A quadrilateral in the magnetic field B = 15

The vertices are (0, 0), (2, 2), (1, 2) and (0, 1). Bound the lowest eigenvalue λ₁ of the continuum (−i∇ − A)², with curl A = B and hard walls.

Bounds, including that on |A|, are rounded outwards (lower ones down, upper ones up). Percentages come from the printed bounds.

The flux is 15×1.5/2π = 3.58 quanta. Take A = B(0.3x − 0.5y + 0.4, 0.5x − 0.3y).

corner | A/B | squared
(0, 0) | (0.4, 0) | 0.16
(2, 2) | (0, 0.4) | 0.16
(1, 2) | (−0.3, −0.1) | 0.1
(0, 1) | (−0.1, −0.3) | 0.1

So |A| ≤ 0.4B, and by the triangle inequality no √λₙ moves faster than 0.4 per unit of B. If the bound so carried for level n exceeds Ritz value n − 1, Lehmann–Goerisch restores tight lower bounds below n. Each step thus spends at least one level. At B = 0, where Lehmann–Goerisch starts the chain from Liu's bound on a higher level, 22.446 ≤ λ₁ ≤ 22.447. Each row carries one bound to the next field, checks it against the Ritz value below it, and encloses λ₁ there.

at the old B | new B | carried bound | Ritz | λ₁
λ₂₀ ≥ 224.1 | 1.3 | (√224.1 − 0.52)² ≥ 208.8 | λ₁₉ ≤ 205.3 | 22.47 to 22.48
λ₁₉ ≥ 203.7 | 1.6 | (√203.7 − 0.12)² ≥ 200.2 | λ₁₈ ≤ 197.3 | 22.48 to 22.49
λ₁₇ ≥ 193.2 | 2.2 | (√193.2 − 0.24)² ≥ 186.5 | λ₁₆ ≤ 184.8 | 22.51 to 22.52
λ₁₅ ≥ 181.1 | 3.2 | (√181.1 − 0.4)² ≥ 170.4 | λ₁₄ ≤ 167.9 | 22.59 to 22.60
λ₁₄ ≥ 166.7 | 3.8 | (√166.7 − 0.24)² ≥ 160.5 | λ₁₃ ≤ 159.0 | 22.65 to 22.66
λ₁₃ ≥ 157.9 | 5.3 | (√157.9 − 0.6)² ≥ 143.1 | λ₁₂ ≤ 142.2 | 22.84 to 22.85
λ₁₂ ≥ 141.1 | 6.2 | (√141.1 − 0.36)² ≥ 132.6 | λ₁₁ ≤ 131.4 | 22.98 to 22.99
λ₁₁ ≥ 130.7 | 7.4 | (√130.7 − 0.48)² ≥ 119.9 | λ₁₀ ≤ 118.8 | 23.21 to 23.22
λ₁₀ ≥ 118.4 | 8.5 | (√118.4 − 0.44)² ≥ 109.0 | λ₉ ≤ 108.3 | 23.46 to 23.47
λ₉ ≥ 107.3 | 9.5 | (√107.3 − 0.4)² ≥ 99.17 | λ₈ ≤ 98.76 | 23.71 to 23.72
λ₈ ≥ 98.44 | 10.4 | (√98.44 − 0.36)² ≥ 91.42 | λ₇ ≤ 90.30 | 23.96 to 23.97
λ₇ ≥ 90.02 | 10.7 | (√90.02 − 0.12)² ≥ 87.75 | λ₆ ≤ 86.63 | 24.04 to 24.05
λ₆ ≥ 86.54 | 12.5 | (√86.54 − 0.72)² ≥ 73.66 | λ₅ ≤ 73.24 | 24.62 to 24.63
λ₅ ≥ 73.10 | 15 | (√73.10 − 1)² ≥ 57.00 | λ₄ ≤ 56.37 | 25.5609 to 25.5614

After 14 steps with 601 quintic functions (4.8 s), 25.5609 ≤ λ₁ ≤ 25.5614, a width of 0.016% of the magnetic shift, which is about 25.5614 − 22.446 = 3.1154. Also 32.18 ≤ λ₂ ≤ 32.19 and 42.71 ≤ λ₃ ≤ 42.72. The Landau bound λ₁ ≥ B reaches 59% of λ₁, and the diamagnetic bound, which is the field-free 22.446, reaches 88%. Uncertified, the field-free state has the position covariance C ≈ [0.06941, 0.05315; 0.05315, 0.06941], so its shift B² det C/tr C ≈ 3.23 in the best linear gauge is 1.04 times the true one.